Exact dimer ground states of a spin-½ chain with one dimer per cell

Each cell n ∈ ℤ has spins aₙ and bₙ of length ½ (ħ = 1), in that order. With Tₙ = aₙ + bₙ,

H = D + λV, D = Σₙ 0.5 Tₙ², V = Σₙ [bₙ₊₁·Tₙ + 2 aₙ₊₂·Tₙ].

Singlets on these dimers have energy 0. Bracket the range −λ₋ ≤ λ ≤ λ₊ in which no state is lower.

Bounds are rounded outwards (lower ones down, upper ones up). Percentages come from the printed bounds.

If C is a spin, or a sum of spins, outside a dimer of total spin T, and has length at most ℓ, then −r T²/2 ≤ C·T ≤ ℓ T²/2, with r = 1 for ℓ = ½ and ℓ + 1 otherwise, the triplet being the worst case. H ≥ 0 as long as each dimer's term in D pays for its terms in λV.

For λ > 0, the terms of V, grouped by dimer, obey (bₙ₊₁ + aₙ₊₂)·Tₙ + aₙ₊₂·Tₙ ≥ −(2 + 1) Tₙ²/2, so λ₊ ≥ 1/3.

Any state with ⟨λV⟩ < 0 wins once |λ| > ⟨D⟩/|⟨V⟩|. Trial states that gained little or nothing are left out. As a product state that repeats every cell, couple b₁ with a₃ to a singlet, so that ⟨b₁·a₃⟩ = −3/4. Per cell this has ⟨D⟩ = 3/4 and ⟨V⟩ = −3/2, so λ₊ ≤ 1/2. The best state of a finite run, with singlets elsewhere, gives λ₊ ≤ 0.4846 on a₁…b₅ (total spin 0) and 0.4672 on a₁…b₆ (0). Sharing each term among its copies in a cluster, equally or optimally, gives these lower bounds on λ₊:

best cluster tried of each length | equal shares | optimized | short of 0.4672 by | time
a₁…a₃ | 0.225 | 0.333 | 29% | 0.02 s
a₁…b₃ | 0.248 | 0.333 | 29% | 0.02 s
a₁…a₄ | 0.301 | 0.356 | 24% | 0.03 s
a₁…b₄ | 0.296 | 0.356 | 24% | 0.06 s
a₁…a₅ | 0.331 | 0.391 | 16% | 0.09 s
a₁…b₅ | 0.316 | 0.391 | 16% | 0.2 s
a₁…a₆ | 0.3539 | 0.402 | 14% | 0.9 s
a₁…b₆ | 0.331 | 0.402 | 14% | 4 s

So 0.402 ≤ λ₊ ≤ 0.4672. The lower bound comes from the row a₁…a₆, and the upper from the finite run a₁…b₆, by separate certificates that are not printed.

For λ < 0, the terms of −V, grouped by dimer, obey −(bₙ₊₁ + aₙ₊₂)·Tₙ − aₙ₊₂·Tₙ ≥ −(1 + 1/2) Tₙ²/2, so λ₋ ≥ 2/3.

As a product state that repeats every cell, point a₁, b₁ up. Per cell this has ⟨D⟩ = 1 and ⟨V⟩ = 3/2, so λ₋ ≤ 2/3. So λ₋ = 2/3 exactly.